Ground-state bootstrap of two planar rotors with dipole-like coupling

The angles φⱼ have period 2π, and nⱼ = −i ∂/∂φⱼ has no cut-off. H = n₁² + n₂² + V, with
  V = 2 cos φ₂ − 4.5 cos(φ₁ + φ₂) − 1.5 cos(φ₁ − φ₂).
Bound the ground energy E₀ on both sides.

Bounds, including derived ones, are rounded outwards (lower ones down, upper ones up). Gaps and growth factors come from the printed numbers.

The ground state is invariant under (φ₁, φ₂) → (−φ₁, −φ₂). For an angle θ, write i[H, θ] = 2κm with [θ, m] = i, and V′ = i[m, V]. The stationarity of m sin tθ is the recursion 2κt⟨m cos tθ m⟩ = ⟨V′ sin tθ⟩ − ½κt³⟨cos tθ⟩. For instance, at t = 1:
  θ = φ₁ + φ₂: κ = 2, m = 0.5n₁ + 0.5n₂, V′ = −sin φ₂ + 4.5 sin(φ₁ + φ₂)
    ⟨m cos θ m⟩ = (9 − 2⟨cos φ₁⟩ − 4⟨cos(φ₁ + φ₂)⟩ + 2⟨cos(φ₁ + 2φ₂)⟩ − 9⟨cos(2φ₁ + 2φ₂)⟩)/16
  θ = φ₁ − φ₂: κ = 2, m = 0.5n₁ − 0.5n₂, V′ = sin φ₂ + 1.5 sin(φ₁ − φ₂)
    ⟨m cos θ m⟩ = (3 − 2⟨cos φ₁⟩ − 4⟨cos(φ₁ − φ₂)⟩ + 2⟨cos(φ₁ − 2φ₂)⟩ − 3⟨cos(2φ₁ − 2φ₂)⟩)/16
  θ = φ₂: κ = 1, m = n₂, V′ = −2 sin φ₂ + 4.5 sin(φ₁ + φ₂) − 1.5 sin(φ₁ − φ₂)
    ⟨m cos θ m⟩ = −0.5 + 1.5⟨cos φ₁⟩ − 0.25⟨cos φ₂⟩ + 0.5⟨cos 2φ₂⟩ − 1.125⟨cos(φ₁ + 2φ₂)⟩ − 0.375⟨cos(φ₁ − 2φ₂)⟩

For a real periodic F, H is the local energy ε = (H exp F)/exp F plus a positive form in the operators ∂ⱼ − ∂ⱼF. Take
  F = −0.3 cos φ₂ + 0.9 cos(φ₁ + φ₂) + 0.5 cos(φ₁ − φ₂)
  ∂₁F = −0.9 sin(φ₁ + φ₂) − 0.5 sin(φ₁ − φ₂)
  ∂₂F = 0.3 sin φ₂ − 0.9 sin(φ₁ + φ₂) + 0.5 sin(φ₁ − φ₂)
  ε = −1.105 + 0.42 cos φ₁ + 1.7 cos φ₂ − 2.7 cos(φ₁ + φ₂) − 0.5 cos(φ₁ − φ₂) + 0.045 cos 2φ₂ − 0.27 cos(φ₁ + 2φ₂) − 0.15 cos(φ₁ − 2φ₂) + 0.81 cos(2φ₁ + 2φ₂) + 0.25 cos(2φ₁ − 2φ₂)
A sum of squares proves ε ≥ −5.04, so E₀ ≥ −5.04. With more harmonics,
  F = −0.88 cos φ₁ − 1.39 cos φ₂ + 0.63 cos(φ₁ + φ₂) + 0.05 cos(φ₁ − φ₂) + 0.06 cos(φ₁ + 2φ₂) − 0.01 cos(2φ₁ + 2φ₂)
  ε = −1.76205 + 0.0688 cos φ₁ + 1.095 cos φ₂ + 0.3872 cos 2φ₁ − 3.048 cos(φ₁ + φ₂) − 1.4 cos(φ₁ − φ₂) + 1.01885 cos 2φ₂ − 0.5852 cos(2φ₁ + φ₂) − 0.044 cos(2φ₁ − φ₂) − 0.5933 cos(φ₁ + 2φ₂) − 0.0695 cos(φ₁ − 2φ₂) + 0.003 cos 3φ₂ + 0.2641 cos(2φ₁ + 2φ₂) + 0.0025 cos(2φ₁ − 2φ₂) − 0.1668 cos(φ₁ + 3φ₂) + 0.0176 cos(3φ₁ + 2φ₂) + 0.1412 cos(2φ₁ + 3φ₂) − 0.0252 cos(3φ₁ + 3φ₂) + 0.009 cos(2φ₁ + 4φ₂) − 0.0036 cos(3φ₁ + 4φ₂) + 0.0004 cos(4φ₁ + 4φ₂)
Now ε ≥ −4.82, so E₀ ≥ −4.82.

At level L, an operator O combines products of up to L of V's exponentials, and of up to L − 1 with one nⱼ. Every state has ⟨O†O⟩ ≥ 0, and the ground state is stationary and has ⟨O†[H, O]⟩ ≥ 0 too. The least and greatest ⟨H⟩ that they allow bound E₀, by exactly checked semidefinite duals. The gap is from the lower bound to the best trial energy, relative to the zero-point energy, E₀ − min V ≈ 3.39.

L | operators | lower, from ⟨O†O⟩ alone | lower | upper | gap | seconds
1 | 9 | −4.84 | −4.81 | none | 0.060 | 0.08
2 | 35 | −4.6151 | −4.6081 | −1.39 | 7.8×10⁻⁴ | 0.7
3 | 85 | −4.6066 | −4.605507 | −3.84 | 1.4×10⁻⁵ | 12

Trial states give E₀ ≤ −4.513 (a product state) and E₀ ≤ −4.605458 (all |nⱼ| ≤ 15). With constraints left out at level 2:

restriction | lower | distance from the best trial energy grows by
no exponential multiplies an nⱼ | −4.643 | ×14
⟨O†[H, O]⟩ ≥ 0 only at level 1, stationarity kept | −4.6137 | ×3.1
no new operator uses φ₁ + φ₂ | −4.628 | ×8.5
no new operator uses φ₁ − φ₂ | −4.6120 | ×2.5
no new operator uses φ₂ | −4.617 | ×4.4

The constraints bound other means too. The last two columns are uncertified.

mean of | certified at level 2, with ⟨H⟩ ≤ the trial energy | an optimum of ⟨O†O⟩ ≥ 0 at level 1 | product state
cos(φ₁ − φ₂) | [0.6497, 0.6533] | 0.65 | 0.73
cos(φ₁ + φ₂) | [0.7732, 0.7754] | 0.78 | 0.73
cos φ₂ | [−0.8546, −0.8509] | −0.86 | −0.87
n₁² | [0.709, 0.721] | 0.61 | 0.74
n₁n₂ | [0.1971, 0.2028] | 0.15 | 0 within 10⁻⁴
n₂² | [0.8457, 0.8534] | 0.74 | 0.87

O = −sin φ₂ − 0.6 sin(φ₁ + φ₂) − 0.2 sin(φ₁ − φ₂) has zero mean, ⟨O[H, O]⟩ ≤ 0.736 and ⟨O²⟩ ≥ 0.278, so E₁ − E₀ ≤ 2.648 (diagonalization gives 2.250). Second-order perturbation theory gives −7.63, which is provably too low. The harmonic approximation min V + ½Σω, with min V ≈ −8 and ω ≈ 2.77, 4.51, gives −4.36, which is provably too high.